Two-sided bounds on the π ionization energies of hexafluorobenzene

Hexafluorobenzene, C₆F₆, has the SMILES Fc1c(F)c(F)c(F)c(F)c1F, whose order numbers its heavy atoms. It is held planar, with these (y, z) in Å and their images under y → −y and z → −z: F1 (0, 2.73), C2 (0, 1.39), C3 (−1.21, 0.70), F4 (−2.36, 1.37). Ĥ is the Coulomb Hamiltonian of 18 π electrons (72 more are frozen) in 11 orbitals: π₁² π₂² π₃² π₄² π₅² π₆² π₇² π₈² π₉² of Hartree–Fock (RHF) in 6-31G, and the lowest 2 of the 3 virtual π combinations closest to the STO-3G space. Its rounded integrals define a finite-basis problem, not the continuum one. Energies are in eV, with totals counted from E(RHF) = −823.488 Eh. The Fock levels are π₁ −21.53, π₂ −20.72, π₃ −20.66 (25% each on F1 and F8), π₄ −20.02, π₅ −19.94 (32% each on F1 and F8), π₆ −19.77 (18% each on F1 and F8), π₇ −15.17, π₈ −11.26 (27% each on C2 and C7), π₉ −11.19, π₁₀ 3.18 and π₁₁ 3.26 (31% each on C2 and C7). Percentages are uncertified weights of orbitals on atoms and, below, of vectors in excitations i → a of the RHF determinant (only the largest are listed).

ψ is the lowest of 326 ¹Ag states (in D₂h). Bound the vertical ionization energies I₁ ≤ I₂ ≤ …, counted within each symmetry, to ²B₁g, ²B₂g and ²B₃u states of C₆F₆⁺ in the same orbitals, with trial spaces of up to n + 1 holes and n particles (1h, 2h1p, …) and sharp floors under higher levels. Bounds are rounded outwards. Widths are taken from the printed bounds; other table entries, intermediate steps and diagnostics use unrounded values.

As exceptions, the intervals for I + ε and comparisons between bounds come from the printed numbers. In the tables, the Ritz value θ₁ is an upper bound, and so is rounded up.

A converged Temple bound fixes ψ's energy at −1.2261. Counted from there, Ritz values θ_j are upper bounds on I_j. Let W be the Gram matrix of their residuals, with W₁₁ = σ₁². Let β_m be level m + 1, rounded down after an untimed diagonalization and proved by a Cholesky factorization, so that I_(m+1) ≥ β_m. If θ_m < β_m, the eigenvalues of the m×m matrix θ_j δ_jk − W_jk/√((β_m − θ_j)(β_m − θ_k)) are lower bounds on I₁ to I_m (Lehmann; Temple for m = 1).

²B₁g has 1354 states, beginning with 93% π₉ hole, 88% π₂ hole, 40% π₇ π₈ → π₁₀ and 40% π₇ π₉ → π₁₁, and β₁ = 19.84, β₂ = 20.93 and β₃ = 22.54. The bare π₉ hole has θ = 11.194 + 1.226, and 40% of its variance is from 2h1p terms; its largest part is 16% π₈² π₉ → π₁₁². At 3h2p, θ₁ = 11.099, θ₂ = 19.931, W₁₁ = 1.479, W₂₂ = 3.223 and |W₁₂| = 0.3335. Temple gives I₁ ≥ 11.099 − 1.479/(19.84 − 11.099) ≈ 10.92. For m = 2 the diagonal is 11.099 − 1.479/9.831 = 10.95 and 19.931 − 3.223/0.999 = 16.70, and the coupling 0.3335/√(9.831×0.999) = 0.106, so I₁ ≥ 10.94 and I₂ ≥ 16.70.
space | size | ms | θ₁ | σ₁ | I₁ ≥ (m = 1) | I₁ ≥ (m = 2) | I₁ ≥ (m = 3) | I₂ without β₁
1h | 2 | 4 | 12.42 | 5.36 | 8.54 | – | – | ≤ 21.95
2h1p | 42 | 3 | 11.80 | 4.24 | 9.55 | −990 | – | [9.84, 20.91]
3h2p | 301 | 11 | 11.10 | 1.22 | 10.92 | 10.94 | 10.96 | [17.69, 19.94]
4h3p | 881 | 82 | 11.066 | 0.617 | 11.022 | 11.027 | 11.032 | [19.54, 19.87]
At 4h3p, m = 3 is 1.3 times as tight as Temple. At 2h1p, m = 2 is 450 times looser than Temple.

²B₂g has 1361 states, beginning with 93% π₈ hole, 89% π₆ hole, 88% π₃ hole and 47% π₇ π₉ → π₁₀, and β₁ = 18.94, β₂ = 19.79 and β₃ = 21.30. The bare π₈ hole has θ = 11.259 + 1.226, and 40% of its variance is from 2h1p terms; its largest part is 16% π₈ π₉² → π₁₀². At 2h1p, Temple gives I₁ ≥ 11.857 − 4.249²/(18.94 − 11.857) ≈ 9.30.
space | size | ms | θ₁ | σ₁ | I₁ ≥ (m = 1) | I₁ ≥ (m = 2) | I₁ ≥ (m = 3) | I₂ without β₁ | I₃ without β₂
1h | 3 | 5 | 12.49 | 5.37 | 8.01 | – | – | ≤ 21.00 | ≤ 21.90
2h1p | 43 | 3 | 11.86 | 4.25 | 9.30 | – | −33.51 | [0.95, 20.03] | [9.97, 20.87]
3h2p | 304 | 11 | 11.16 | 1.22 | 10.96 | 10.98 | 11.00 | [17.60, 19.03] | [17.62, 19.89]
4h3p | 884 | 100 | 11.122 | 0.622 | 11.071 | 11.076 | 11.083 | [18.58, 18.97] | [19.23, 19.83]
At 4h3p, m = 3 is 1.3 times as tight as Temple. At 2h1p, m = 3 is 18 times looser than Temple.

²B₃u has 1376 states, beginning with 77% π₇ hole, 48% π₈ π₉ → π₁₀, 35% π₉² → π₁₁ and 24% π₈ π₉ → π₁₀, and β₁ = 17.43, β₂ = 18.54 and β₃ = 18.97. The bare π₇ hole has θ = 15.170 + 1.226, and 37% of its variance is from 2h1p terms; its largest part is 18% π₇ π₈ π₉ → π₁₀ π₁₁. At 2h1p, Temple gives I₁ ≥ 14.704 − 4.443²/(17.43 − 14.704) ≈ 7.46.
space | size | ms | θ₁ | σ₁ | I₁ ≥ (m = 1) | I₁ ≥ (m = 2) | I₁ ≥ (m = 3)
1h | 3 | 5 | 16.40 | 6.27 | −21.69 | – | –
2h1p | 44 | 3 | 14.71 | 4.44 | 7.46 | – | –
3h2p | 309 | 9 | 13.88 | 1.43 | 13.29 | 5.91 | −13.73
4h3p | 899 | 92 | 13.84 | 0.872 | 13.62 | 13.67 | 13.68
At 4h3p, m = 3 is 1.4 times as tight as Temple. At 3h2p, m = 3 is 47 times looser than Temple.

The best bounds, including those from β, compare with Koopmans' theorem (ε is the Fock level, as rounded) as follows, for the distinct tabulated levels enclosed to within 2 eV:
state | largest part | I | width/I | Koopmans' −ε | I + ε
1 ²B₁g | 93% π₉ hole | [11.032, 11.066] | 0.31% | 11.19 | [−0.158, −0.124]
1 ²B₂g | 93% π₈ hole | [11.083, 11.122] | 0.35% | 11.26 | [−0.177, −0.138]
1 ²B₃u | 77% π₇ hole | [13.68, 13.84] | 1.2% | 15.17 | [−1.49, −1.33]
2 ²B₂g | 89% π₆ hole | [18.94, 18.97] | 0.16% | 19.77 | [−0.83, −0.80]
3 ²B₂g | 88% π₃ hole | [19.79, 19.83] | 0.20% | 20.66 | [−0.87, −0.83]
2 ²B₁g | 88% π₂ hole | [19.84, 19.87] | 0.15% | 20.72 | [−0.88, −0.85]